Temple and Schur bounds for Cr₂V₂ as an open chain of 4

Sites 1, 4 are Cr³⁺ (s = 3/2); sites 2, 3 are V⁴⁺ (s = 1/2). H = Σ J Sᵢ·Sⱼ over 3 bonds (model values, cm⁻¹):
J = 40 on 2–3
J = 20 on 1–2, 3–4
Bound E(S), the lowest energy of total spin S, and find the ground state's spin.

Bounds are rounded outwards (lower ones down, upper ones up), and the terms of Schur's sum are rounded up. Errors and differences come from the printed numbers.

With S(…) summing spins, H is H₀ = 20 S₁·S₂ + 20 S₃·S₄ plus V = 40 S₂·S₃. If S(1,2) and S(3,4) have spins a and b, H₀ has Kambe's levels ε = 10 a(a+1) + 10 b(b+1) − 90. Also 40 S₂·S₃ ≥ −40×(1/2)×(1/2 + 1) = −30.

By Weyl, a sector's nth level is at least its nth ε − 30; ρ is this bound for n = 2. Its first Kambe state has ⟨H⟩ = η ≥ E, where each bond of V adds J × projection factors × the dot product of the groups it joins. V's squared elements w to other states follow from 6j symbols, and only nonzero ones are listed. Temple gives E ≥ η − Σw/(ρ − η) if η < ρ. The Schur complement gives E ≥ L if L < ρ and Σ w/(ε − 30 − L) ≤ η − L.

S = 1, 4 multiplets: (a, b) = (1, 1) at ε = −50, (1, 2) at −10, (2, 1) at −10, (2, 2) at 30.
  η = −50 + 40×(−1/4)×(−1/4)×(−1) = −52.5, and ρ = −40.
  To (1, 2) at −10: w = 40²×5/256 = 31.25
  To (2, 1) at −10: w = 40²×5/256 = 31.25
  To (2, 2) at 30: w = 40²×45/256 = 281.25
  Temple: E ≥ −52.5 − 343.75/12.5 ≥ −80.00.
  Schur: L = −60.26 works, as 31.25/20.26 + 31.25/20.26 + 281.25/60.26 ≤ 1.543 + 1.543 + 4.668 = 7.754 ≤ 7.76.

S = 0, 2 multiplets: (a, b) = (1, 1) at ε = −50, (2, 2) at 30.
  η = −50 + 40×(−1/4)×(−1/4)×(−2) = −55, and ρ = 0.
  To (2, 2) at 30: w = 40²×15/64 = 375
  Temple: E ≥ −55 − 375/55 ≥ −61.82.
  Schur: L = −61.14 works, as 375/61.14 ≤ 6.134 ≤ 6.14.

S = 2, 4 multiplets: (a, b) = (1, 1) at ε = −50, (1, 2) at −10, (2, 1) at −10, (2, 2) at 30.
  η = −50 + 40×(−1/4)×(−1/4) = −47.5, and ρ = −40.
  To (1, 2) at −10: w = 40²×9/256 = 56.25
  To (2, 1) at −10: w = 40²×9/256 = 56.25
  To (2, 2) at 30: w = 40²×21/256 = 131.25
  Temple: E ≥ −47.5 − 243.75/7.5 ≥ −80.00.
  Schur: L = −56.6 works, as 56.25/16.6 + 56.25/16.6 + 131.25/56.6 ≤ 3.389 + 3.389 + 2.319 = 9.097 ≤ 9.1.

Diagonalization certifies −58.245 ≤ E(1) ≤ −58.244. Errors from that upper end, relative to η − E ≈ −52.5 + 58.244 = 5.744, with Schur and Ritz keeping the lowest Kambe states exactly:
  Weyl: ≥ −80 (379%)
  Temple: ≥ −80.00 (379%)
  1 state: ≥ −60.26 (35%), ≤ −52.5 (100%)
  3 states: ≥ −59.49 (22%), ≤ −53.78 (78%)
With the true second level, about −5.73, in place of ρ, Temple's formula would give −52.5 − 343.75/46.77 ≈ −59.85, an error of 28%.

For other spins Weyl gives E(3) ≥ −40 from (1, 2), E(4) ≥ 0 from (2, 2). That leaves S = 0 and 1 open. With every sector diagonalized, E(0) ≤ −59.999 and any other spin has E ≥ −58.245, so 0 is lowest, by at least 1.754 cm⁻¹.